Delsarte–Yudin and Cohn–Woo three-point bounds for 38 axes on ℝP⁴ with the Riesz repulsion 1/r^(3/2)

N = 38 undirected axes in ℝ⁵ act as classical particles. Two at an angle θ have the distance r = sin θ. The energy E sums 1/r^(3/2) over all 703 pairs, and E₀ is its minimum.

Bounds are rounded outwards (lower ones down, upper ones up). The percentages that pairs and triples leave or close come from the printed bounds.

With t = cos²θ, a pair has f(t) = 1/(1 − t)^(3/4). The zonal polynomials of ℝP⁴ are P₁ = (5t − 1)/4, P₂ = (21t² − 14t + 1)/8, P₃ = (429t³ − 495t² + 135t − 5)/64, P₄ = (2431t⁴ − 4004t³ + 2002t² − 308t + 7)/128, … By the addition theorem, each structure factor S_k = 1 + (1/19) Σ_pairs P_k(t) is a sum of squares. For h = Σ c_k P_k,
E = 722 c₀ − 19 h(1) + Σ_pairs (f − h) + 19 Σ_(k≥1) c_k S_k,
so E₀ ≥ 722 c₀ − 19 h(1) if h ≤ f and c₁, c₂, … ≥ 0.

Where should h touch f? The uniform moments are ⟨t^j⟩ = 1/5, 3/35, 1/21, 1/33, … If S₁ to S_m vanished, a particle's 37 partners would have Σ t^j = 38⟨t^j⟩ − 1 = 33/5, 79/35, 17/21, 5/33, … up to j = m. Rule m, the Gauss or Radau quadrature for these sums, puts w partners at each root t of a polynomial. As f's derivatives are nonnegative, its Hermite interpolant there is an h ≤ f. Each has c_k ≥ 0, and proves E₀ ≥ 19 Σ w f. The last column is the rule's own 1 + Σ w P_(m+1)(t), which no real configuration can make negative. All entries are calculated from the unrounded t and w.
m | polynomial | t (w) | f(t) | lower bound | S_(m+1)
1 | 185t − 33 | 0.178 (37) | 1.159 | 814.6 | −2.8
2 | t(231t − 79) | 0 (17.7), 0.342 (19.3) | 1.000, 1.369 | 838.21 | −0.25
3 | 483t² − 182t + 3 | 0.017 (19.58), 0.360 (17.42) | 1.013, 1.397 | 839.192 | 2.6
At m = 4, the rule has a root outside (0, 1). Rule 3 has S₅ = 0.49, S₆ = 0.30, S₇ = 1.8, S₈ = 0.84, S₉ = 0.86, and nothing negative up to k = 16, so by duality those degrees add nothing.

For an explicit h of degree 3, round the nodes to 0.02, 0.02, 0.36, 0.36 (doubled where h is tangent). Calculated unrounded and shown to 6 decimals, f's divided differences are
order 0: 1.015267, 1.015267, 1.397542, 1.397542
order 1: 0.77699, 1.124338, 1.637745
order 2: 1.021612, 1.510019
order 3: 1.436492
h = 1.015267 + 0.77699(t − 0.02) + 1.021612(t − 0.02)² + 1.436492(t − 0.02)²(t − 0.36)
= 0.999929 + 0.757386t + 0.447015t² + 1.436492t³
= 1.258127 + 1.366678 P₁ + 0.801717 P₂ + 0.214302 P₃.
Here f − h = (t − 0.02)²(t − 0.36)² f⁽⁴⁾(ξ)/24 ≥ 0, h(1) = 3.64082 and E₀ ≥ 839.19.

Could real particles follow rule 3? Call its shells A, B. The polynomials ℓ_a = Σ ℓ_ak P_k that are 1 on shell a and 0 on the others are 0.4661 − 2.3374 P₁, 0.5339 + 2.3374 P₁. Sums of their products would be uniform averages, so a pair in shell c, at t, would carry 38 Σ ℓ_ak ℓ_bk P_k(t)/n_k − ℓ_a(1)δ_bc − ℓ_b(1)δ_ac triangles with the other sides a and b, where n_k = 1, 14 counts harmonics. The table uses the unrounded t and ℓ.
ab on c | Gram determinant (best signs) | count
AA on A | 0.953 | 8.612
AB on A | 0.627 | 9.972
BB on A | 0.358 | 7.444
AA on B | 0.627 | 11.214
AB on B | 0.358 | 8.37
BB on B | 0.353 | 8.046
The counts aren't all integers.

For three distinct particles x, y, z let u = x·y, v = x·z, p = y·z − uv and q = (1 − u²)(1 − v²). The zonal polynomials of the azimuths about x become Q₀ = 1, Q₁ = p, Q₂ = (4p² − q)/3, Q₃ = 2p³ − pq, Q₄ = (16p⁴ − 12p²q + q²)/5, Q₅ = (16p⁵ − 16p³q + 3pq²)/3, … Averaged over triples, for i, j of the parity of k, M_k[i, j] = 36⟨u^i v^j Q_k⟩ + ⟨u^(i+j) (1 − u²)^k⟩ is positive semidefinite, by the same addition theorem, and the Gram determinant requires q ≥ p². A semidefinite program adds this up to total degree D, and interval arithmetic verifies its bound.
D | moments | nearest shells t (w) with w > 0.06, uncertified | lower bound | seconds
12 | 33 | 0.02 (19.5), 0.36 (17.4) | no gain | 0.3
16 | 63 | 2×10⁻⁵ (6.2), 0.03 (13.3), 0.22 (0.4), 0.36 (17.1) | 839.220 | 0.9
20 | 107 | 0.0002 (8.5), 0.03 (10.2), 0.12 (1.4), 0.36 (15.4), 0.4 (1.6) | 839.320 | 3.8
24 | 168 | 0.01 (15.7), 0.08 (4.5), 0.36 (16.8) | 839.372 | 28

The best of 1000 numerical descents has, numerically, 4 kinds of site (16 + 12 + 6 + 4), with t from 0 to 0.545. Its verified energy gives 839.372 ≤ E₀ ≤ 839.971. Random positions average 921.65, so the correlation energy (the amount that the upper bound saves) is 81.68. Pairs alone leave 0.95% of the correlation energy. Triples close 0% of that at D = 12, 3.6% at D = 16, 16.4% at D = 20 and 23.1% at D = 24, leaving 0.73%.

At D = 20 the gain over pairs (uncertified) falls to 93% without q ≥ p², 47% without M₁, 57% without M₂, 64% without M₃ and 72% without M₄. It stays above 95% without any one of M₀ and M₅. These tests don't cover the other constraints. At D = 24, S₁ to S₅ are 0, 0, 0.030, 2.6, 0.43 in the relaxed optimum (where 0 means under 10⁻⁴) and 2.4×10⁻⁵, 0.011, 0.099, 2.5, 0.50 in the trial. On the trial, the certificate's slack comes from penalized triangles (29%), M₂ (18%), M₄ (17%), M₃ (12%) and smaller terms (24%). No pair's slack can exceed the gap, so interval bounds on it show that a ground state has every r ≥ 0.22.